Relaxation rate of a birth–death process with cooperatively repressed production

A count n = 0, 1, 2, … rises by one at rate b(n) = 0.25n + 100/(n² + 1) (division + cooperatively repressed production) and falls by one at rate d(n) = 0.2n(n + 2) + 12 min(n, 2) (recombination with an excess partner + service). Bound the generator's gap Δ, with no cut-off on n.

Bounds are rounded outwards (lower ones down, upper ones up), and the constant B in Hardy's inequality is rounded up. Percentages come from the printed bounds.

For any observable f, the differences f(n+1) − f(n) decay under a tridiagonal matrix whose row n is −d(n), a(n) = b(n) + d(n+1), −b(n+1). Constants drop out, so its lowest level is Δ. A positive trial vector with successive ratios v(n) gives Chen's Barta-type bound Δ ≥ inf κ(n), κ = a(n) − d(n)/v(n−1) − b(n+1)v(n).
With v = 1, κ = (8n⁵ + 23n⁴ + 38n³ + 37n² + 4030n + 2014)/[20(n² + 1)(n² + 2n + 2)] for n ≥ 2, and runs 62.35, 42.75, 11.15, 5.67, 3.99, 3.49, 511/148, 939/260, 3.87, …. Its least value is at n = 6, so Δ ≥ 511/148.
With v = 2, κ = (2n⁶ + 11n⁵ + 262n⁴ + 509n³ − 1256n² + 4498n + 484)/[20(n² + 1)(n² + 2n + 2)] for n ≥ 2, and runs 12.1, 28.55, 13.2, 12.3, 13.3, 14.8, …. Its least value is at n = 0, so Δ ≥ 121/10.

From π(n+1)/π(n) = b(n)/d(n+1), the equilibrium π runs 0.0239, 0.1894, 0.3718, 0.2823, 0.1054, 0.0234, 0.0035, …, with median 2. Hardy's inequality gives Δ ≥ 1/(4B), where B is the largest product of a tail's probability and the resistance Σ1/(πb) between it and the median. From the unrounded π, the largest on each side are 0.2133 × 0.1051 for n ≤ 1 and 0.1327 × 0.4608 for n ≥ 4. So Δ ≥ 1/(4 × 0.0612) ≥ 4.08.

To force κ ≥ x, take p(n) = b(n+1)v(n) from the pivots p(n) = a(n) − x − b(n)d(n)/p(n−1). Long values of b, d and a are shown to five digits, but used unrounded:
n | b | d | a | p at x = 14.1, rounded down | at 14.2, up
0 | 100 | 0 | 112.6 | 98.5 | 98.4
1 | 50.25 | 12.6 | 75.85 | 55.3 | 55.3
2 | 20.5 | 25.6 | 47.5 | 23.9 | 23.9
3 | 10.75 | 27 | 39.55 | 13.3 | 13.3
4 | 117/17 | 28.8 | 644/17 | 8.87 | 8.78
5 | 265/52 | 31 | 38.696 | 6.78 | 6.51
6 | 311/74 | 33.6 | 40.803 | 5.87 | 4.92
7 | 3.75 | 36.6 | 43.75 | 6.26 | 1.66
8 | 46/13 | 40 | 3077/65 | – | −52.1
As p(7) ≥ (3/2)b(8), continue with v = 3/2. Then κ(8 + j) − 14.1 ≥ (8j⁶ + 449j⁵ + 9697j⁴ + 103617j³ + 562519j² + 1365328j + 874670)/[120(j² + 18j + 82)(j² + 16j + 65)] ≥ 0, so Δ ≥ 14.1. The pivot −52.1 shows that a finite block has a level at or below 14.2, so Δ ≤ 14.2.

The same two tests, with x optimized:
pivots kept | tail v | Δ ≥ | Δ ≤ | width over the best upper bound | seconds
2 | 2 | 12.2 | 63.1 | 360% | 0.2
3 | 2 | 12.2 | 32.7 | 145% | 0.2
5 | 11/6 | 13.93 | 16.5 | 18% | 0.2
6 | 5/3 | 14.073 | 14.86 | 5.6% | 0.2
8 | 10/7 | 14.1209 | 14.162 | 0.29% | 0.2
9 | 11/8 | 14.1217 | 14.1288 | 0.050% | 0.2
11 | 5/4 | 14.1220 | 14.1222 | 0.0014% | 0.2

So 14.1220 ≤ Δ ≤ 14.1222, a width of 0.0014% of the upper bound. Hardy reaches 29% of that bound, and v = 2 reaches 86%. The test function n has ⟨b⟩/Var n ≈ 23.4/1.15, about 1.44 times that bound (uncertified).